Ising model on the trillium lattice, with J₁, J₃, J₄, J₅ and J₆

The infinite trillium lattice has sites (2,1,−1), (0,0,0), (−1,2,1), (1,−1,2), repeated with periods (4,0,0), (0,4,0) and (0,0,4), with metric R² = x² + y² + z². Each site has a spin σ = ±1, and H = Σ J σᵢσⱼ, counting each pair once, with couplings labelled by symmetry class.

class | R² | example | pairs per site
1 | 6 | (2,1,−1) to (0,0,0) | 3
3 | 16 | (0,0,0) to (4,0,0) | 3
4 | 22 | (0,0,0) to (−3,3,2) | 3
5 | 30 | (0,0,0) to (−5,2,1) | 6
6 | 32 | (4,0,0) to (0,4,0) | 3

Bound the ground-state energy per site, E₀, for (J₁, J₃, J₄, J₅, J₆) = (6, 2, 1, −1, 1), (20, −12, −12, 2, 3), (6, −3, −2, −2, −1), (−3, 1, 1, 1, −1) and (−8, −1, 1, 1, 1).

With spatial averages C = ⟨σᵢσⱼ⟩, the energy per site is E = 3J₁C₁ + 3J₃C₃ + 3J₄C₄ + 6J₅C₅ + 3J₆C₆. An inequality that holds in every state of a small cluster can be averaged over all the cluster's symmetry images. That makes it a linear constraint on these moments in any configuration, periodic or not. Below, a, b, c, … are the values on a cluster's sites, in order, and brackets give the classes of their pairs. Each step adds a constraint that the last optimum violates, and minimizes E again. The steps were picked from a wider search, with the final certificate known.

For (6, 2, 1, −1, 1), E = 18C₁ + 6C₃ + 3C₄ − 6C₅ + 3C₆. Term by term, E ≥ −36 at the moments (C₁, C₃, C₄, C₅, C₆) = (−1, −1, −1, 1, −1).
On the equilateral triangle a (−2,1,−1), b (0,0,0), c (−1,2,1) [all pairs in class 1], ⟨(a+b+c)²⟩ = 3 + 6C₁ ≥ 1, as the sum is odd, so L₁ = 1 + 3C₁ ≥ 0. It was −2 at the last optimum; now linear programming gives E ≥ −24 at (−1/3, −1, −1, 1, −1).
On the triangle a (2,5,−1), b (0,0,0), c (4,0,0) [bc in class 3; ab, ac in 5], (b+c−a)² ≥ 1 gives L₂ = 1 + C₃ − 2C₅ ≥ 0. It was −2; now E ≥ −18 at (−1/3, −1, −1, 0, −1).
On (4,0,0), (0,4,0), (1,3,2) [bc in 1; ac in 4; ab in 6], (a+b+c)² ≥ 1 gives L₃ = 1 + C₁ + C₄ + C₆ ≥ 0. It was −4/3; now E ≥ −14 at (−1/3, −1, −1, 0, 1/3).
On (0,0,0), (4,0,0), (0,4,0) [ab, ac in 3; bc in 6], (a+b+c)² ≥ 1 gives L₄ = 1 + 2C₃ + C₆ ≥ 0. It was −2/3; now E ≥ −13 at (−1/3, −2/3, −1, 1/6, 1/3).
On (0,0,0), (4,0,0), (2,−3,3) [ab in 3; ac, bc in 4], (a+b+c)² ≥ 1 gives L₅ = 1 + C₃ + 2C₄ ≥ 0. It was −5/3; now E ≥ −12 at (−1/3, −1/3, −1/3, 1/3, −1/3).
The certificate is E + 12 = (27/5)L₁ + 3L₂ + (9/5)L₃ + (6/5)L₄ + (3/5)L₅, in which no term is negative. From above, a search of periodic cells suggests σ = −1 only where 2x + y + z ≡ 0, 5, 7 mod 8 (8-site cell). Per cell 16 of 24, 16 of 24, 16 of 24, 16 of 48 and 16 of 24 pairs are antiparallel, which matches the optimum, so E₀ = −12.
Relative to the ordering energy (a uniformly random configuration’s energy minus this one’s), 12, the gap went 200%, 100%, 50%, 17%, 8.3%, 0, and dropping one constraint reopens it to 90% (L₁), 33% (L₂), 13% (L₃), 17% (L₄) or 8.3% (L₅). For general couplings the multipliers are (5J₁ + 2J₃ − J₄ + 2J₅ − 4J₆)/5 on L₁, −3J₅ on L₂, (3J₄ + 12J₆ − 6J₃ − 6J₅)/5 on L₃, (6J₃ − 3J₄ + 6J₅ + 3J₆)/5 on L₄ and (3J₃ + 6J₄ + 3J₅ − 6J₆)/5 on L₅. Varying J₄ alone, the proof holds for 1/2 ≤ J₄ ≤ 3.

For (20, −12, −12, 2, 3), E = 60C₁ − 36C₃ − 36C₄ + 12C₅ + 9C₆. With L₁ to L₅, E ≥ −113 at (−1/3, 1, 1, −1, −1).
On the sites of L₄, (b+c−a)² ≥ 1 gives L₆ = 1 − 2C₃ + C₆ ≥ 0. It was −2; now E ≥ −95 at (−1/3, 1, 1, −1, 1).
On the sites of L₃, (b+c−a)² ≥ 1 gives L₇ = 1 + C₁ − C₄ − C₆ ≥ 0. It was −4/3; now E ≥ −83 at (−1/3, 1/3, 1, −1, −1/3).
On (4,0,0), (0,4,0), (−1,2,1) [bc in 1; ac in 5; ab in 6], (a+b+c)² ≥ 1 gives L₈ = 1 + C₁ + C₅ + C₆ ≥ 0. It was −2/3; now E ≥ −75 at (−1/3, 1/3, 1, −1/3, −1/3).
On the sites of L₅, (a+b−c)² ≥ 1 gives L₉ = 1 + C₃ − 2C₄ ≥ 0. It was −2/3; now E ≥ −71 at (−1/3, 7/15, 11/15, −3/5, −1/15).
On the tetrahedron a (0,0,0), b (4,0,0), c (1,3,2), d (−2,5,−1) [ab in 3; bc, cd in 4; da in 5], one of a = b, b = c, c = d, d ≠ a must fail. Their failure rates obey (1 − C₃)/2 + 2(1 − C₄)/2 + (1 + C₅)/2 ≥ 1, or L₁₀ = 2 − C₃ − 2C₄ + C₅ ≥ 0. It was −8/15; now E ≥ −323/5 at (−1/3, 7/15, 11/15, −1/15, −1/15).
On the tetrahedron a (0,0,0), b (4,0,0), c (1,3,2), d (−2,1,−1) [da in 1; ab in 3; bc, cd in 4], one of a = b, b = c, c = d, d ≠ a must fail. Their failure rates obey (1 − C₃)/2 + 2(1 − C₄)/2 + (1 + C₁)/2 ≥ 1, or L₁₁ = 2 + C₁ − C₃ − 2C₄ ≥ 0. It was −4/15; now E ≥ −63 at (−1/3, 5/9, 5/9, −1/3, 1/9).
The certificate is E + 63 = 18L₁ + 9L₆ + 12L₁₀ + 6L₁₁. Take σ = −1 only where z ≡ 0 mod 3 (12-site cell). Per cell 24 of 36, 8 of 36, 8 of 36, 48 of 72 and 16 of 36 pairs are antiparallel, which matches the optimum, so E₀ = −63.
Relative to the ordering energy, 63, the gap went 79%, 51%, 32%, 19%, 13%, 2.5%, 0, and dropping one constraint reopens it to 32% (L₁), 19% (L₆), 8.5% (L₁₀) or 2.5% (L₁₁). For general couplings the multipliers are (3J₁ + J₃ + J₄ + 6J₅ + 2J₆)/3 on L₁, J₄ − 2J₃ − J₆ on L₆, J₄ − 2J₃ − 4J₆ on L₇, 6J₅ on L₁₀ and J₃ − 2J₄ − 6J₅ + 2J₆ on L₁₁. Varying J₄ alone, the proof holds for −12 ≤ J₄ ≤ −9.

For (6, −3, −2, −2, −1), E = 18C₁ − 9C₃ − 6C₄ − 12C₅ − 3C₆. With L₁ to L₁₁, E ≥ −28 at (−1/3, 1, −1/3, 1, 1).
On (0,0,0), (4,0,0), (−1,−2,1) [ac in 1; ab in 3; bc in 5], (a−b+c)² ≥ 1 gives L₁₂ = 1 + C₁ − C₃ − C₅ ≥ 0. It was −4/3; now E ≥ −52/3 at (−1/3, 1/9, 5/9, 5/9, 1/9).
On (2,1,−1), (0,0,0), (5,−1,2) [ab in 1; ac in 4; bc in 5], (a+b−c)² ≥ 1 gives L₁₃ = 1 + C₁ − C₄ − C₅ ≥ 0. It was −4/9; now E ≥ −16 at (−1/3, 5/9, 5/9, 1/9, 1/9).
On a (2,1,−1), b (4,0,0), c (−1,2,1), d (3,2,1), e (0,0,4) [ab, ad, bd in 1; ac, ce in a further class 2, with R² = 14; cd in 3; de in 4; ae, bc in 5; be in 6], ⟨(a+b−c+d−e)²⟩ = 5 + 6C₁ − 2C₃ − 2C₄ − 4C₅ − 2C₆ ≥ 1, so L₁₄ = 2 + 3C₁ − C₃ − C₄ − 2C₅ − C₆ ≥ 0. It was −4/9; now E ≥ −14 at (−1/3, 1/3, 1/3, 1/3, −1/3).
On a (0,0,0), b (4,0,0), c (0,4,0), d (1,−1,2), e (2,1,3) [ad, de in 1; ae, bd, be in 2; ab, ac in 3; ce in 4; cd in 5; bc in 6], ⟨(a−b−c+d+e)²⟩ = 5 + 4C₁ − 4C₃ − 2C₄ − 2C₅ + 2C₆ − 2C₂ ≥ 1, so 2 + 2C₁ − 2C₃ − C₄ − C₅ + C₆ − C₂ ≥ 0. On a (3,2,−3), b (0,0,0), c (4,0,0), d (−1,2,1), e (1,3,2) [bd, de in 1; ac, be in 2; bc in 3; ab, ce in 4; ae, cd in 5; ad in 6], ⟨(b+d+e−a−c)²⟩ = 5 + 4C₁ − 2C₃ − 4C₄ − 4C₅ − 2C₆ + 4C₂ ≥ 1, so 2 + 2C₁ − C₃ − 2C₄ − 2C₅ − C₆ + 2C₂ ≥ 0. Adding these two with weights 2 and 1 cancels C₂ and leaves L₁₅ = 6 + 6C₁ − 5C₃ − 4C₄ − 4C₅ + C₆ ≥ 0. It was −2/3; now E ≥ −68/5 at (−1/3, 7/15, 1/5, 1/5, −1/15).
The certificate is E + 68/5 = (2/5)L₁ + (12/5)L₁₂ + (18/5)L₁₄ + (3/5)L₁₅. Take σ = −1 only where z ≡ 0, 2 mod 5 (20-site cell). Per cell 40 of 60, 16 of 60, 24 of 60, 48 of 120 and 32 of 60 pairs are antiparallel, which matches the optimum, so E₀ = −68/5.
Relative to the ordering energy, 68/5, the gap went 106%, 27%, 18%, 2.9%, 0, and dropping one constraint reopens it to 2.9% (L₁), 4.3% (L₁₂), 18% (L₁₄) or 2.9% (L₁₅). The simpler choice of σ = +1 only where z ≡ 1, 3, 6 mod 8 (8-site cell) has moments (−1/3, 1/2, 1/3, 0, 0), so the certificate's nonzero terms are L₁₂ = 1/6, L₁₄ = 1/6 and L₁₅ = 1/6, and it lies (12/5)·(1/6) + (18/5)·(1/6) + (3/5)·(1/6) = 11/10 above the lower bound.

For (−3, 1, 1, 1, −1), E = −9C₁ + 3C₃ + 3C₄ + 6C₅ − 3C₆. With L₁ to L₁₅, E ≥ −21 at (1, −1, 0, −1, 1).
On (2,1,−1), (0,0,0), (4,0,0) [ab, ac in 1; bc in 3], (b+c−a)² ≥ 1 gives L₁₆ = 1 − 2C₁ + C₃ ≥ 0. It was −2; now E ≥ −18 at (1, 1, −1, −1, 1).
On the sites of L₈, (a−b+c)² ≥ 1 gives L₁₇ = 1 − C₁ + C₅ − C₆ ≥ 0. It was −2; now E ≥ −54/5 at (3/5, 1/5, −3/5, −1, −3/5).
On (4,0,0), (−1,−2,1), (1,3,2) [ac in 4; ab, bc in 5], (a+b+c)² ≥ 1 gives L₁₈ = 1 + C₄ + 2C₅ ≥ 0. It was −8/5; now E ≥ −26/3 at (7/9, 5/9, −7/9, −1/9, 1/9).
On the sites of L₃, (a−b+c)² ≥ 1 gives L₁₉ = 1 − C₁ + C₄ − C₆ ≥ 0. It was −2/3; now E ≥ −8 at (11/15, 7/15, −1/3, −1/3, −1/15).
On a (2,1,−1), b (0,0,0), c (4,0,0), d (1,−1,2), e (2,−3,3) [ab, ac, bd, de in 1; ad, cd in 2; bc in 3; be, ce in 4; ae in 6], ⟨(b+c+e−a−d)²⟩ = 5 − 8C₁ + 2C₃ + 4C₄ − 2C₆ ≥ 1, so L₂₀ = 2 − 4C₁ + C₃ + 2C₄ − C₆ ≥ 0. It was −16/15; now E ≥ −54/7 at (1/7, −5/7, −1/7, −3/7, 3/7).
On the sites of L₂, (a+b+c)² ≥ 1 gives L₂₁ = 1 + C₃ + 2C₅ ≥ 0. It was −4/7; now E ≥ −15/2 at (1/2, 0, 0, −1/2, 0).
On a (2,1,−1), b (0,0,0), c (−1,−2,1), d (3,2,1), e (1,3,2) [ab, ad, bc, de in 1; ae, bd, be in 2; ac in 4; ce in 5; cd in 6], ⟨(a−b+c−d+e)²⟩ = 5 − 8C₁ + 2C₄ + 2C₅ − 2C₆ + 2C₂ ≥ 1, so 2 − 4C₁ + C₄ + C₅ − C₆ + C₂ ≥ 0. On a (1,−1,−2), b (0,0,0), c (4,0,0), d (0,4,0), e (1,−1,2) [ab, be in 1; ac, ce in 2; ae, bc, bd in 3; ad, de in 5; cd in 6], ⟨(a−b−c+d+e)²⟩ = 5 − 4C₁ + 2C₃ + 4C₅ − 2C₆ − 4C₂ ≥ 1, so 2 − 2C₁ + C₃ + 2C₅ − C₆ − 2C₂ ≥ 0. Adding these two with weights 2 and 1 cancels C₂ and leaves L₂₂ = 6 − 10C₁ + C₃ + 2C₄ + 4C₅ − 3C₆ ≥ 0. It was −1; now E ≥ −120/17 at (5/17, −3/17, −3/17, −7/17, 5/17).
On a (1,−1,−2), b (4,0,0), c (0,4,0), d (3,2,1), e (1,3,2) [bd, ce, de in 1; ab, cd in 2; ad, be in 4; ac in 5; ae, bc in 6], ⟨(a−b+c+d−e)²⟩ = 5 − 6C₁ + 4C₄ + 2C₅ − 4C₆ ≥ 1, so L₂₃ = 2 − 3C₁ + 2C₄ + C₅ − 2C₆ ≥ 0. It was −4/17; now E ≥ −7 at (1/3, −1/3, 0, −1/3, 1/3).
The certificate is E + 7 = (1/4)L₁₇ + (3/4)L₂₀ + (7/4)L₂₁ + (1/2)L₂₂ + (1/4)L₂₃. Take σ = +1 only where x + y − z ≡ 0, 2, 10 mod 12 (12-site cell). Per cell 12 of 36, 24 of 36, 18 of 36, 48 of 72 and 12 of 36 pairs are antiparallel, which matches the optimum, so E₀ = −7.
Relative to the ordering energy, 7, the gap went 200%, 157%, 54%, 24%, 14%, 10%, 7.1%, 0.84%, 0, and dropping one constraint reopens it to 1.8% (L₂₀), 10% (L₂₁), 7.1% (L₂₂) or 0.84% (L₂₃). Dropping just L₁₇ costs nothing. As C₄ = −(5/4)L₁₇ − (1/4)L₂₀ + (1/4)L₂₁ + (3/4)L₂₃, any configuration within ε of E₀ has −5ε ≤ C₄ ≤ 3ε.

For (−8, −1, 1, 1, 1), E = −24C₁ − 3C₃ + 3C₄ + 6C₅ + 3C₆. With L₁ to L₂₃, E ≥ −99/5 at (3/5, 1/5, −1/5, −2/5, −3/5).
On (2,1,−1), (0,0,0), (−1,−2,1) [ab, bc in 1; ac in 4], (a−b+c)² ≥ 1 gives L₂₄ = 1 − 2C₁ + C₄ ≥ 0. It was −2/5, but (3/5, 1/5, 1/5, −3/5, −3/5) still reaches −99/5.
On the sites of L₁₃, (b+c−a)² ≥ 1 gives L₂₅ = 1 − C₁ − C₄ + C₅ ≥ 0. It was −2/5; now E ≥ −18 at (1/2, 0, 0, −1/2, −1).
On (4,0,0), (0,4,0), (0,0,4) [all pairs in class 6], (a+b+c)² ≥ 1 gives L₂₆ = 1 + 3C₆ ≥ 0. It was −2; now E ≥ −17 at (2/3, 1/3, 1/3, 0, −1/3).
On the sites of L₃, (a+b−c)² ≥ 1 gives L₂₇ = 1 − C₁ − C₄ + C₆ ≥ 0. It was −1/3, but (5/9, 1/3, 1/9, −1/3, −1/3) still reaches −17.
On the sites of L₁₂, (b+c−a)² ≥ 1 gives L₂₈ = 1 − C₁ − C₃ + C₅ ≥ 0. It was −2/9; now E ≥ −49/3 at (5/9, 1/9, 1/9, −1/3, −1/3).
On a (0,0,−4), b (1,−1,−2), c (−2,1,−1), d (2,1,−1), e (0,−4,0), f (−4,0,0), g (0,0,0), k (4,0,0), l (0,4,0), m (−1,−2,1), o (−1,2,1), p (1,−1,2), r (0,0,4), add these lines, whose means follow the arrows:
  −(bg + cg + dg + gm + go + gp) − 2(ab + bd + cf + co + dk + em + lo + mp + pr) → −24C₁
  bp + cd + mo − (ag + eg + fg + gk + gl + gr) → −3C₃
  −(bo + cp + dm) → −3C₄
  2(ao + bl + cr + de + fp + km) + am + bf + ce + dr + ko + lp → 18C₅
  ae + af + ef + kl + kr + lr → 6C₆
  ad + bk + cl + ep + fo + mr − (ac + be + dl + fm + kp + or) → 0, in class 2
  ak + er + fl − (al + ek + fr) → 0, in a further class 6′, with R² = 32
Over 2¹³ states the least sum is −18, so L₂₉ = 6 − 8C₁ − C₃ − C₄ + 6C₅ + 2C₆ ≥ 0. It was −4/3; now E ≥ −16 at (2/3, 1/3, 1/3, 0, 0).
The certificate is E + 16 = (15/2)L₂₄ + (7/4)L₂₅ + (5/2)L₂₇ + (11/4)L₂₈ + (1/4)L₂₉. Take σ = −1 only where y − z ≡ 0, 1, 2, 4, 5, 6 mod 16 (16-site cell). Per cell 8 of 48, 16 of 48, 16 of 48, 48 of 96 and 24 of 48 pairs are antiparallel, which matches the optimum, so E₀ = −16.
Relative to the ordering energy, 16, the gap went 24%, 24%, 13%, 6.3%, 6.3%, 2.1%, 0, and dropping one constraint reopens it to 11% (L₂₄), 4.5% (L₂₇), 2.8% (L₂₈) or 2.1% (L₂₉). Dropping just L₂₅ costs nothing. As C₆ = −(1/2)L₂₄ − (5/4)L₂₅ + (1/2)L₂₇ − (1/4)L₂₈ + (1/4)L₂₉, any configuration within ε of E₀ has −(5/7)ε ≤ C₆ ≤ ε.

The searches whose results were kept took 0.4 s, with candidate clusters and inequalities already listed.